Which solvable potential comes closest to a three-quarter-power potential for bottom–charm mesons?

In the continuum in three dimensions, H = −0.4∇² + V(r), in GeV and GeV⁻¹, for a reduced mass of 1.25, with V(r) = −0.6/r^(3/4) + 0.3r^(3/4). With n radial nodes, bound the levels (n = 1, ℓ = 2), (n = 2, ℓ = 1), (n = 0, ℓ = 6) and (n = 2, ℓ = 3) by pointwise comparison with solvable potentials. Errors, in brackets, are relative to the kinetic energy.

Bounds are rounded outwards (lower ones down, upper ones up). Errors and the gap come from the printed numbers.

Let U be V plus the centrifugal term. If U − W ≥ c everywhere, min–max puts each level above c plus W's level, and U − W ≤ c puts it below. Each c is proved in interval arithmetic, for rounded parameters. Only some of the forms tried are listed. On each side the last is the best, leaving aside any that barely improves on a simpler one. Errors are measured from the middle of the node count's interval.

For n = 1, ℓ = 2, U = −0.6/r^(3/4) + 0.3r^(3/4) + 2.4/r², and a validated node count gives 1.2031 < E < 1.2032, with a kinetic energy near 0.443.
- The Coulomb form, W = 0.4[s(s − 1)/r² − b/r], has the level 0.4[−b²/(2n + 2s)²]. With s = 3 and b = 7.98: W = 2.4/r² − 3.192/r and U − W ≥ 1.4343, tightest at r ≈ 4.0. Adding 0.4[−(7.98/8)²] ≈ −0.3980 gives E ≥ 1.036 (38%).
- The Pöschl–Teller form, W = 0.4[α²s(s − 1)/sinh²(αr) − α²b(b + 1) sech²(αr)], has the level 0.4[−α²(b − s − 2n)²] if b > s + 2n. With α = 0.16, s = 2.58 and b = 11.5: W = 0.041742336/sinh²(0.16r) − 1.472 sech²(0.16r) and U − W ≥ 1.6832, tightest at r ≈ 6.0. Adding 0.4[−(0.16·6.92)²] ≈ −0.4904 gives E ≥ 1.192 (2.5%).
- From below, the search found no gain from moving s away from 3 in the Coulomb form.
- The oscillator form, W = 0.4[s(s − 1)/r² + b²r²], has the level 0.4[b(4n + 2s + 1)]. With s = 3 and b = 0.205: W = 2.4/r² + 0.01681r² and U − W ≤ 0.4043, tightest at r ≈ 5.2. Adding 0.4[0.205·11] ≈ 0.9020 gives E ≤ 1.307 (23%).
- The trigonometric Rosen–Morse form, W = 0.4[s(s − 1)α²/sin²(αr) − bα cot(αr)], has the level 0.4[−b²/(2n + 2s)² + α²(n + s)²] inside a wall at π/α. With α = 0.23, s = 3.8 and b = 7.27: W = 0.2251424/sin²(0.23r) − 0.66884 cot(0.23r) and U − W ≤ 0.9561, tightest at r ≈ 2.0 and 6.1. Adding 0.4[1.104² − (7.27/9.6)²] ≈ 0.2581 gives E ≤ 1.215 (2.7%).
- From above, the search found no gain from moving s away from 3 in the oscillator form.
The gap is 5.2%. This is how far the two best curves lie from U:
r | 1.5 | 2.3 | 5.3 | 6.7 | 8.1
probability inside r | 2% | 14% | 49% | 85% | 98%
Pöschl–Teller, below | 0.0268 | 0.0042 | 0.0036 | 0.0032 | 0.0358
trigonometric Rosen–Morse, above | 0.0328 | 0.0032 | 0.0045 | 0.0028 | 0.0508

For n = 2, ℓ = 1, U = −0.6/r^(3/4) + 0.3r^(3/4) + 0.8/r², and a validated node count gives 1.3116 < E < 1.3117, with a kinetic energy near 0.474.
- Coulomb, with s = 2 and b = 7.99: W = 0.8/r² − 3.196/r and U − W ≥ 1.4353, tightest at r ≈ 4.0. Adding 0.4[−(7.99/8)²] ≈ −0.3990 gives E ≥ 1.036 (58%).
- Pöschl–Teller, with α = 0.17, s = 1.62 and b = 11.4: W = 0.011610864/sinh²(0.17r) − 1.6341216 sech²(0.17r) and U − W ≥ 1.6683, tightest at r ≈ 1.3 and 6.7. Adding 0.4[−(0.17·5.78)²] ≈ −0.3862 gives E ≥ 1.282 (6.3%).
- Oscillator, with s = 2 and b = 0.186: W = 0.8/r² + 0.0138384r² and U − W ≤ 0.4956, tightest at r ≈ 5.9. Adding 0.4[0.186·13] ≈ 0.9672 gives E ≤ 1.463 (32%).
- Trigonometric Rosen–Morse, with α = 0.24, s = 2.8 and b = 6.27: W = 0.1161216/sin²(0.24r) − 0.60192 cot(0.24r) and U − W ≤ 0.9848, tightest at r ≈ 1.4 and 6.9. Adding 0.4[1.152² − (6.27/9.6)²] ≈ 0.36021 gives E ≤ 1.346 (7.2%).

For n = 0, ℓ = 6, U = −0.6/r^(3/4) + 0.3r^(3/4) + 16.8/r², and a validated node count gives 1.57907 < E < 1.57908, with a kinetic energy near 0.513.
- Coulomb, with s = 7 and b = 15.7: W = 16.8/r² − 6.28/r and U − W ≥ 2.0388, tightest at r ≈ 6.3. Adding 0.4[−(15.7/14)²] ≈ −0.5030 gives E ≥ 1.535 (8.6%).
- Pöschl–Teller, with α = 0.095, s = 6.32 and b = 22: W = 0.121376864/sinh²(0.095r) − 1.82666 sech²(0.095r) and U − W ≥ 2.46534, tightest at r ≈ 7.8. Adding 0.4[−(0.095·15.68)²] ≈ −0.88756 gives E ≥ 1.5777 (0.27%).
- Oscillator, with s = 7 and b = 0.171: W = 16.8/r² + 0.0116964r² and U − W ≤ 0.5803, tightest at r ≈ 6.7. Adding 0.4[0.171·15] ≈ 1.0260 gives E ≤ 1.607 (5.4%).
- Trigonometric Rosen–Morse, with α = 0.14, s = 8.68 and b = 17.3: W = 0.522633216/sin²(0.14r) − 0.9688 cot(0.14r) and U − W ≤ 1.38727, tightest at r ≈ 8.0. Adding 0.4[1.2152² − (17.3/17.36)²] ≈ 0.19344 gives E ≤ 1.5808 (0.34%).

For n = 2, ℓ = 3, U = −0.6/r^(3/4) + 0.3r^(3/4) + 4.8/r², and a validated node count gives 1.6171 < E < 1.6172, with a kinetic energy near 0.532.
- Coulomb, with s = 4 and b = 13: W = 4.8/r² − 5.2/r and U − W ≥ 1.8557, tightest at r ≈ 5.5. Adding 0.4[−(13/12)²] ≈ −0.4694 gives E ≥ 1.386 (43%).
- Pöschl–Teller, with α = 0.11, s = 3.45 and b = 19.2: W = 0.0409101/sinh²(0.11r) − 1.8771456 sech²(0.11r) and U − W ≥ 2.2724, tightest at r ≈ 8.8. Adding 0.4[−(0.11·11.75)²] ≈ −0.6682 gives E ≥ 1.604 (2.5%).
- Oscillator, with s = 4 and b = 0.161: W = 4.8/r² + 0.0103684r² and U − W ≤ 0.6448, tightest at r ≈ 7.3. Adding 0.4[0.161·17] ≈ 1.0948 gives E ≤ 1.740 (23%).
- Trigonometric Rosen–Morse, with α = 0.17, s = 5.3 and b = 11.7: W = 0.2634524/sin²(0.17r) − 0.7956 cot(0.17r) and U − W ≤ 1.2733, tightest at r ≈ 2.7 and 8.6. Adding 0.4[1.241² − (11.7/14.6)²] ≈ 0.3592 gives E ≤ 1.633 (3.0%).

By these comparisons, the step from (n = 1, ℓ = 2) up to (n = 2, ℓ = 1) is between 0.067 and 0.154, which proves their order.